The anatomy of a DQG certificate for H₃SiSiH₂⁻ with Si1–Si2 at 3.4 Å, (6e, 6o)

The model geometry is Cs, with these bond lengths in Å: Si1–Si2 2.37; Si1–H1, Si1–H2 1.54; Si2–H3 1.52; Si2–H4, Si2–H5 1.52. Angles: H3–Si2–Si1 122°, H4–Si2–Si1 114°, H1–Si1–Si2 91°. Dihedrals: H3–Si2–Si1–H1 −47°, H4–Si2–Si1–H1 75°, H5–Si2–Si1–H1 −169°. From there Si1–Si2 is set to 3.4 Å, the pieces moving rigidly. H is the Coulomb Hamiltonian of 6 electrons in the 6 natural orbitals of a ¹A′ CASSCF/cc-pVDZ solution, with 14 inner orbitals (11 a′, 3 a″) kept full. This finite model is defined by its integrals in double precision, and its lower bounds say nothing about the continuum.

Orbitals (Cs labels; main atomic weights):
1 (a′): σ(Si2–H4, Si2–H5); H4/H5 1s 52%, Si2 3s 26%
2 (a″): σ(Si2–H4, Si2–H5); H4/H5 1s 61%, Si2 3p 38%
3 (a′): σ(Si1–Si2); Si2 3p 51%, Si1 3p 27%
4 (a′): σ*(Si1–Si2); Si1 3p 60%, Si2 3s 12%, non-valence 11%
5 (a′): σ*(Si2–H4, Si2–H5); H4/H5 1s 42%, Si2 3p 34%
6 (a″): σ*(Si2–H4, Si2–H5); Si2 3p 55%, H4/H5 1s 39%

The determinant Φ with occupations |222000⟩ lies at −580.6950 hartree. E is H's lowest singlet eigenvalue, in millihartree (mEh) from there, and −E will be called the correlation energy. Which spin and symmetry blocks of the D, Q and G conditions carry the lower bound, and which squares hold its slack?

Energy bounds are rounded outwards (lower ones down, upper ones up). The gaps and percentages that follow come from the printed numbers, except the channels' shares in Φ and Ψ, which are rounded to add up to 100%.

⟨H⟩ is linear in the one- and two-electron density matrices (the moments), so its minimum under conditions that every state obeys is a lower bound, here certified in interval arithmetic. The minimizing moments are called the optimum. With annihilators a, occupations n = a†a and their total N, ⟨B†B⟩ ≥ 0 for any linear combination B of monomials aa (D), a†a† (Q) or a†a (G). For aaa (T1) or a†aa (T2), the three-electron terms cancel in ⟨B†B + BB†⟩ ≥ 0. T2′ is ⟨B†B + CC†⟩ ≥ 0, where C is of type a†aa and B adds single annihilators to it. The moments are spin-invariant, and obey the sum rules ⟨X(N − 6)⟩ = ⟨XS_z⟩ = 0 for X = 1 or a†a. So the 6 electrons form 6 singlet and 9 triplet pairs, as do the 6 holes. The singlet operators are P(p,q) = (a_p↑a_q↓ + a_q↑a_p↓)/√2, P(p,p) = a_p↑a_p↓ and C(p,q) = (a†_p↑a_q↑ + a†_p↓a_q↓)/√2, and the triplets are represented by R(p,q) = a_p↑a_q↑ and M(p,q) = a†_p↑a_q↓. Each condition thus splits into a singlet and a triplet channel, which are matrices with a row for each operator.

Full CI (95 ¹A′ functions) gives a state Ψ with the leading weights |222000⟩ 0.947, |220200⟩ 0.031, |112011⟩ 0.0069, |202002⟩ 0.0032, |202020⟩ 0.0027, |022020⟩ 0.0023 and occupations 1.983, 1.976, 1.933, 0.067, 0.022, 0.020. Ψ proves E ≤ −45.5013 and is numerically exact, so a lower bound's gap to that is its own slack. DQG gives E ≥ −49.35 in 0.1 s, a gap of 3.8487 mEh, or 8.5% of the correlation energy.

The multipliers found write H − L = Σ w B†B, with L the bound and w ≥ 0 in mEh, up to the sum rules and the spin average. So in Φ the squares add up to −L = 49.35 mEh. These are the largest, with the leading terms of each normalized B (all such details are uncertified).
block | terms of B that annihilate Φ | its other terms | w | ⟨B†B⟩ in Φ | product
G singlet A′ | 0.64 C(2,6) − 0.56 C(1,5) + 0.22 C(4,4) + … | 0.23 C(3,3) − 0.14 C(2,2) − 0.10 C(1,1) + 0.07 C(6,2) − 0.07 C(5,1) + … | 695 | 0.013 | 9.04
G singlet A′ | 0.90 C(3,4) + 0.26 C(1,5) − 0.17 C(1,3) + … | 0.16 C(4,3) + 0.10 C(3,3) − 0.05 C(1,1) − 0.05 C(2,2) + … | 193 | 0.026 | 5.02
D singlet A′ | 0.76 P(6,6) + 0.60 P(5,5) + 0.15 P(4,4) + … | 0.09 P(2,2) + 0.07 P(1,1) + 0.06 P(3,3) + … | 281 | 0.016 | 4.50
Q singlet A′ | 0.55 P†(3,3) + 0.50 P†(1,1) + 0.47 P†(2,2) + … | 0.10 P†(4,4) + 0.07 P†(6,6) + 0.06 P†(5,5) | 215 | 0.020 | 4.30
That is 46% of the sum.

In Ψ they add up to the gap, and the bound would be exact if every B annihilated Ψ. These are the largest there.
block | terms of B that annihilate Φ | its other terms | w | ⟨B†B⟩ in Ψ | product
G singlet A″ | 0.59 C(3,6) − 0.48 C(5,6) + 0.39 C(1,2) + … | −0.03 C(5,2) + 0.02 C(4,2) − 0.01 C(6,1) + 0.01 C(6,3) | 76.9 | 0.0048 | 0.369
G singlet A″ | 0.45 C(1,2) − 0.42 C(6,5) + 0.40 C(2,5) + … | 0.05 C(5,2) − 0.03 C(6,1) − 0.02 C(6,3) + … | 972 | 0.00034 | 0.330
G singlet A′ | 0.45 C(4,4) + 0.38 C(1,5) − 0.33 C(5,5) + … | 0.44 C(3,3) − 0.23 C(1,1) − 0.21 C(2,2) − 0.07 C(4,3) + … | 397 | 0.00072 | 0.286
D singlet A′ | 0.76 P(6,6) + 0.60 P(5,5) + 0.15 P(4,4) + … | 0.09 P(2,2) + 0.07 P(1,1) + 0.06 P(3,3) + … | 281 | 0.00098 | 0.275
That is 33% of the sum.

Each channel's share of those two sums, over all its squares before rounding, and the bound without it:
channel | rows | in Φ | in Ψ | E ≥ without it | factor on the gap
D singlet | 21 | 19% | 15% | −50.70 | ×1.35
D triplet | 15 | < 1% | 1% | −49.39 | ×1.01
Q singlet | 21 | 17% | 14% | −50.35 | ×1.26
Q triplet | 15 | < 1% | 1% | −49.37 | ×1.01
G singlet | 36 | 47% | 48% | −86.1 | ×10.5
G triplet | 36 | 17% | 21% | −52.14 | ×1.72

Without the G singlet, the optimum violates G, for example on orbitals 1 [σ(Si2–H4, Si2–H5)], 3 [σ(Si1–Si2)], 4 [σ*(Si1–Si2)] and 5 [σ*(Si2–H4, Si2–H5)]. Take B₁ = a†₄↑a₃↑, B₂ = a†₃↓a₄↓ and B₃ = a†₁↑a₅↑.
rounded mean of | Ψ | optimum
B₁†B₁ = n₃↑(1−n₄↑) = n₃↑ − n₃↑n₄↑ | 0.965 | 0.968
B₂†B₂ = (1−n₃↓)n₄↓ = n₄↓ − n₃↓n₄↓ | 0.032 | 0.032
B₃†B₃ = (1−n₁↑)n₅↑ = n₅↑ − n₁↑n₅↑ | 0.005 | 0.024
B₁†B₂ = a†₃↑a₄↑a†₃↓a₄↓ = a†₃↑a†₃↓a₄↓a₄↑ | −0.174 | −0.162
B₁†B₃ = a†₃↑a₄↑a†₁↑a₅↑ = −a†₁↑a†₃↑a₅↑a₄↑ | 0.010 | 0.153
B₂†B₃ = a†₄↓a₃↓a†₁↑a₅↑ = −a†₁↑a†₄↓a₅↑a₃↓ | −0.003 | 0.001
For B = B₁ + 3B₂ − 3B₃, the last column gives ⟨B†B⟩ = 0.968 + 9×0.032 + 9×0.024 − 6×0.162 − 6×0.153 − 18×0.001 = −0.436, against 0.248 in Ψ.

Without the G triplet, the optimum violates G, for example on orbitals 2 [σ(Si2–H4, Si2–H5)] and 4 [σ*(Si1–Si2)]. Take B₁ = a†₂↑a₂↓ and B₂ = a†₄↑a₄↓.
rounded mean of | Ψ | optimum
B₁†B₁ = (1−n₂↑)n₂↓ = n₂↓ − n₂↑n₂↓ | 0.0050 | 0.0010
B₂†B₂ = (1−n₄↑)n₄↓ = n₄↓ − n₄↑n₄↓ | 0.0017 | 0.0001
B₁†B₂ = a†₂↓a₂↑a†₄↑a₄↓ = a†₂↓a†₄↑a₄↓a₂↑ | 0.0002 | 0.0026
In the last column the cross term's size exceeds the Cauchy–Schwarz limit √(0.0010×0.0001) = 0.0003. For B = B₁ − B₂, ⟨B†B⟩ = 0.0010 + 0.0001 − 2×0.0026 = −0.0041, against 0.0063 in Ψ.

Without the D singlet, the optimum violates D, for example on orbitals 3 [σ(Si1–Si2)], 4 [σ*(Si1–Si2)] and 6 [σ*(Si2–H4, Si2–H5)]. Take B₁ = a₃↓a₃↑, B₂ = a₄↓a₄↑ and B₃ = a₆↓a₆↑.
rounded mean of | Ψ | optimum
B₁†B₁ = n₃↑n₃↓ | 0.965 | 0.963
B₂†B₂ = n₄↑n₄↓ | 0.032 | 0.034
B₃†B₃ = n₆↑n₆↓ | 0.005 | 0.005
B₁†B₂ = a†₃↑a†₃↓a₄↓a₄↑ | −0.174 | −0.180
B₁†B₃ = a†₃↑a†₃↓a₆↓a₆↑ | −0.017 | −0.044
B₂†B₃ = a†₄↑a†₄↓a₆↓a₆↑ | 0.003 | −0.004
For B = B₁ + 4B₂ + 4B₃, the last column gives ⟨B†B⟩ = 0.963 + 16×0.034 + 16×0.005 − 8×0.180 − 8×0.044 − 32×0.004 = −0.333, against 0.125 in Ψ.

Without the Q singlet, the optimum violates Q, for example on orbitals 2 [σ(Si2–H4, Si2–H5)], 3 [σ(Si1–Si2)] and 4 [σ*(Si1–Si2)]. Take B₁ = a†₄↑a†₄↓, B₂ = a†₃↑a†₃↓ and B₃ = a†₂↑a†₂↓.
rounded mean of | Ψ | optimum
B₁†B₁ = (1−n₄↑)(1−n₄↓) = 1 − n₄↑ − n₄↓ + n₄↑n₄↓ | 0.965 | 0.964
B₂†B₂ = (1−n₃↑)(1−n₃↓) = 1 − n₃↑ − n₃↓ + n₃↑n₃↓ | 0.032 | 0.033
B₃†B₃ = (1−n₂↑)(1−n₂↓) = 1 − n₂↑ − n₂↓ + n₂↑n₂↓ | 0.007 | 0.006
B₁†B₂ = a₄↓a₄↑a†₃↑a†₃↓ = a†₃↑a†₃↓a₄↓a₄↑ | −0.174 | −0.176
B₁†B₃ = a₄↓a₄↑a†₂↑a†₂↓ = a†₂↑a†₂↓a₄↓a₄↑ | −0.006 | 0.007
B₂†B₃ = a₃↓a₃↑a†₂↑a†₂↓ = a†₂↑a†₂↓a₃↓a₃↑ | 0.002 | −0.012
For B = B₁ + 5B₂ + 4B₃, the last column gives ⟨B†B⟩ = 0.964 + 25×0.033 + 16×0.006 − 10×0.176 + 8×0.007 − 40×0.012 = −0.299, against 0.169 in Ψ.

Dropping a single symmetry block of G gives these lower bounds, and factors on the gap.
symmetry | rows | singlet | triplet
A′ | 20 | −85.6 (×10.4) | −51.57 (×1.58)
A″ | 16 | −53.10 (×1.97) | −50.18 (×1.22)

Adding three-index channels to DQG, one at a time:
added | rows | E ≥ | gap closed | seconds
T1 doublet | 70 | −45.908 | 89% | 0.2
T1 quartet | 20 | −48.78 | 15% | 0.1
T2′ doublet | 222 | −45.5282 | 99.3% | 0.6
T2′ quartet | 90 | −45.989 | 87% | 0.2
all four | 402 | −45.5282 | 99.3% | 0.8